A ground-state bootstrap for a spin-½ chain with XXZ, ZXX, XX, XZ and ZX terms

Each site n ∈ ℤ has a spin ½, with Pauli matrices Xₙ, Yₙ, Zₙ, and

H = Σₙ [−XₙXₙ₊₁Zₙ₊₂ − ZₙXₙ₊₁Xₙ₊₂ + XₙXₙ₊₁ + 0.5 (XₙZₙ₊₁ + ZₙXₙ₊₁)].

Without a trial state, bound ⟨ZₙXₙ₊₁Xₙ₊₂⟩ and the energy per site, e, in every translation-invariant ground state.

Bounds are rounded outwards (lower ones down, upper ones up). Widths and percentages come from the printed bounds.

A ground state is stationary and no local operator A can lower its energy, so ⟨[H, A]⟩ = 0 and ⟨A†[H, A]⟩ ≥ 0. Here

[H, Xₙ] = 2i(0.5Xₙ₋₁Yₙ + 0.5YₙXₙ₊₁ − Xₙ₋₂Xₙ₋₁Yₙ − YₙXₙ₊₁Xₙ₊₂),
[H, Yₙ] = 2i(−0.5Xₙ₋₁Xₙ + Xₙ₋₁Zₙ + 0.5Zₙ₋₁Zₙ − 0.5XₙXₙ₊₁ + ZₙXₙ₊₁ + 0.5ZₙZₙ₊₁ + Xₙ₋₂Xₙ₋₁Xₙ − Zₙ₋₂Xₙ₋₁Zₙ − Xₙ₋₁ZₙZₙ₊₁ − Zₙ₋₁ZₙXₙ₊₁ + XₙXₙ₊₁Xₙ₊₂ − ZₙXₙ₊₁Zₙ₊₂),
[H, Zₙ] = 2i(−Xₙ₋₁Yₙ − 0.5Zₙ₋₁Yₙ − YₙXₙ₊₁ − 0.5YₙZₙ₊₁ + Zₙ₋₂Xₙ₋₁Yₙ + Xₙ₋₁YₙZₙ₊₁ + Zₙ₋₁YₙXₙ₊₁ + YₙXₙ₊₁Zₙ₊₂).

A semidefinite program over locally translation-invariant density matrices on four spins gives only ⟨ZₙXₙ₊₁Xₙ₊₂⟩ ≥ −0.708. Each line adds one equation, or the real part of one inequality, rescaled and with its strings translated to the origin. It was picked for its gain and brevity, from up to 12 violated ones tried at that step. Its value at the previous optimum and the program's new bound follow. Any last steps that gained almost nothing are left out.
- A = Y₁ − 2iZ₁X₂: ⟨8Z₁ − 10X₁X₂ − X₁Z₂ − 5Z₁X₂ − 4X₁X₃ − 2Z₁X₃ + 7X₁X₂Z₃ + 15Z₁X₂X₃ + 4Z₁X₂X₄⟩ ≥ 4 (was −10.61), and now ⟨ZₙXₙ₊₁Xₙ₊₂⟩ ≥ −0.436.
- A = 2Z₁X₂ − iZ₁Y₂: ⟨4X₁ + 12X₁X₂ + X₁Z₂ + 11Z₁X₂ − 2X₁X₂Z₃ − 30Z₁X₂X₃ + 4Z₁X₂Z₃ − 8Z₁X₂X₃Z₄⟩ ≤ 0 (was 5.26), and now ⟨ZₙXₙ₊₁Xₙ₊₂⟩ ≥ −0.401.
- A = X₁ − iY₁X₂: ⟨2X₁ − 2X₁X₂ − X₁Z₂ − 2Z₁X₂ − X₁X₃ + 3X₁X₂Z₃ + 5Z₁X₂X₃ + 2X₁X₂X₄⟩ ≥ 1 (was 0.07), and now ⟨ZₙXₙ₊₁Xₙ₊₂⟩ ≥ −0.372.
- A = Z₁Y₂: ⟨Z₁ − 2Z₁X₂ − 2X₁Y₂Y₃ − Z₁X₂X₃ − Z₁Y₂Y₃ + 2Z₁Z₂X₃ + Z₁Z₂Z₃ + 2Z₁X₂X₃X₄ + 2Z₁X₂Y₃Y₄ − 2Z₁Z₂X₃Z₄⟩ = 0 (was 2.38), and now ⟨ZₙXₙ₊₁Xₙ₊₂⟩ ≥ −0.341.

Starting afresh from ⟨ZₙXₙ₊₁Xₙ₊₂⟩ ≤ 0.708:
- A = Z₁Y₂: ⟨Z₁ − 2Z₁X₂ − 2X₁Y₂Y₃ − Z₁X₂X₃ − Z₁Y₂Y₃ + 2Z₁Z₂X₃ + Z₁Z₂Z₃ + 2Z₁X₂X₃X₄ + 2Z₁X₂Y₃Y₄ − 2Z₁Z₂X₃Z₄⟩ = 0 (was −0.71), and still ⟨ZₙXₙ₊₁Xₙ₊₂⟩ ≤ 0.708.
- A = Y₁: ⟨X₁X₂ − X₁Z₂ − Z₁X₂ − Z₁Z₂ − 2X₁X₂X₃ + X₁Z₂Z₃ + 2Z₁X₂Z₃ + Z₁Z₂X₃⟩ = 0 (was −0.50), and now ⟨ZₙXₙ₊₁Xₙ₊₂⟩ ≤ 0.705.

Starting afresh from e ≤ 2.099:
- A = 2Y₁ + iZ₁: ⟨16X₁ + 8Z₁ − 20X₁X₂ − 17X₁Z₂ − 17Z₁X₂ − 8X₁Z₃ − 8Z₁X₃ + 28X₁X₂Z₃ + 28Z₁X₂X₃⟩ ≥ 0 (was −80.87), and now e ≤ 0.899.
- A = Y₁ − 2iZ₁: ⟨8X₁ + 4Z₁ + 10X₁X₂ − X₁Z₂ − Z₁X₂ − 4X₁Z₃ − 4Z₁X₃ − 11X₁X₂Z₃ − 11Z₁X₂X₃⟩ ≤ 0 (was 22.22), and now e ≤ 0.335.
- A = Y₁Y₂ − 3Z₁Z₂: ⟨20X₁X₂ + 10X₁Z₂ + 10Z₁X₂ + 12X₁X₃ + 3X₁Z₃ + 3Z₁X₃ − 20X₁X₂Z₃ − 20Z₁X₂X₃ − 6Z₁X₂X₄ − 6X₁X₃Z₄⟩ ≤ 0 (was 11.66), and now e ≤ 0.259.

The state may be averaged over complex conjugation and over the Pauli strings that commute with H, which settles many equations. With the remaining ones that fit the window (for single strings A within it), and the inequalities of all A on k adjacent spins, the bounds are as follows. Widths are those of e, relative to the estimate |e| ≈ 1.68202 from the trial state below.

spins | k | equations | ⟨ZₙXₙ₊₁Xₙ₊₂⟩ | e | width / |e| | time
3 | 1 | 1 | −1 to 1 | −2.243 to 0.314 | 152% | 0.04 s
4 | 2 | 5 | −0.176 to 0.705 | −1.790 to −0.086 | 101% | 0.08 s
5 | 3 | 22 | 0.247 to 0.549 | −1.68881 to −0.849 | 50% | 1 s
6 | 3 | 94 | 0.278 to 0.525 | −1.686 to −0.912 | 46% | 23 s

A matrix-product state of bond dimension 32 has ⟨ZₙXₙ₊₁Xₙ₊₂⟩ = 0.3852 and proves e ≤ −1.68202. On five spins:

conditions | ⟨ZₙXₙ₊₁Xₙ₊₂⟩
equations only | −0.568 to 0.569
equations, k = 1 | −0.533 to 0.569
equations, k = 2 | −0.086 to 0.564
equations, k = 3 | 0.247 to 0.549
e ≤ −1.68202 only | 0.355 to 0.443
equations, k = 3, e ≤ −1.68202 | 0.379 to 0.418

The interval from commutators, of width 0.302, is 3.4 times wider than the one from the trial energy, of width 0.088. On five spins positivity alone gives e ≥ −1.69094, and commutators raise that to −1.68881, closing about 24% of its gap to −1.68202. Without a trial state, the best bounds are 0.278 ≤ ⟨ZₙXₙ₊₁Xₙ₊₂⟩ ≤ 0.525 and −1.686 ≤ e ≤ −0.912. They come from the first table's row for six spins. The programs' certificates are not printed.